A sum of squares for three coupled anharmonic coordinates

(a) A particle in three dimensions has H = −∇² + V with V = 4x²y² + 2y⁴ + y²z² + 4z⁴ + 4x² (ħ²/2m = 1). E₀ is its lowest energy. Enclose E₀ between a sum of squares and a Gaussian.
(b) As in (a), with V = 4x²y² + 2y⁴ + 9y²z² + 4z⁴ + 4x².

Bounds are rounded outwards (lower ones down, upper ones up). Gaps and percentages come from the rounded numbers as printed.

(a) For any real vector field W, H = ΣAᵢ†Aᵢ + U with Aᵢ = ∂ᵢ + Wᵢ and U = V + div W − |W|². So E₀ ≥ min U.

W = (3x/2, 3y/2, 3z/2) has div W = 9/2 and |W|² = 9x²/4 + 9y²/4 + 9z²/4, so
  U = 4x²y² + 2y⁴ + y²z² + 4z⁴ + 7x²/4 − 9y²/4 − 9z²/4 + 9/2
    = 2(y² + z²/4 − 9/16)² + (31/8)(z² − 27/124)² + 4x²y² + 7x²/4 + 1827/496
and E₀ ≥ 1827/496 > 3.68.

W = (2x, 3y/2, 3z/2) has div W = 5 and |W|² = 4x² + 9y²/4 + 9z²/4, so
  U = 4x²y² + 2y⁴ + y²z² + 4z⁴ − 9y²/4 − 9z²/4 + 5
    = 2(y² + z²/4 − 9/16)² + (31/8)(z² − 27/124)² + 4x²y² + 2075/496
and E₀ ≥ 2075/496 > 4.18.

Upper bound. Let ψ² be Gaussian with variances (α, β, δ) and mean 0, so that its kinetic energy is 1/(4α) + 1/(4β) + 1/(4δ). Here ⟨V⟩ = 4αβ + 6β² + βδ + 12δ² + 4α. With α = 1/4, β = 1/4 and δ = 3/16, E₀ ≤ (1 + 1 + 4/3) + (1/4 + 3/8 + 3/64 + 27/64 + 1) = 521/96 < 5.43.

So 4.18 ≤ E₀ ≤ 5.43, a gap of 23% of the zero-point energy. Numerically (uncertified) E₀ ≈ 5.324. On the same scale the lower bounds 3.68 and 4.18 miss it by 31% and 21%, and the upper by 2.0%.

(b) W = (5x/3, 5y/3, 5z/3) has div W = 5 and |W|² = 25x²/9 + 25y²/9 + 25z²/9, so
  U = 4x²y² + 2y⁴ + 9y²z² + 4z⁴ + 11x²/9 − 25y²/9 − 25z²/9 + 5
    = 2(y² + z² − 25/36)² + 2z⁴ + 4x²y² + 5y²z² + 11x²/9 + 2615/648
and E₀ ≥ 2615/648 > 4.03.

W = (2x, 5y/3, 2z) has div W = 17/3 and |W|² = 4x² + 25y²/9 + 4z², so
  U = 4x²y² + 2y⁴ + 9y²z² + 4z⁴ − 25y²/9 − 4z² + 17/3
    = 2(y² + 5z²/4 − 25/36)² + (7/8)(z² − 19/63)² + 4x²y² + 4y²z² + 2621/567
and E₀ ≥ 2621/567 > 4.62.

Upper bound. Here ⟨V⟩ = 4αβ + 6β² + 9βδ + 12δ² + 4α. With α = 1/5, β = 1/5 and δ = 1/5, E₀ ≤ (5/4 + 5/4 + 5/4) + (4/25 + 6/25 + 9/25 + 12/25 + 4/5) = 579/100 = 5.79.

So 4.62 ≤ E₀ ≤ 5.79, a gap of 21% of the zero-point energy. Numerically (uncertified) E₀ ≈ 5.703. On the same scale the lower bounds 4.03 and 4.62 miss it by 29% and 19%, and the upper by 1.5%.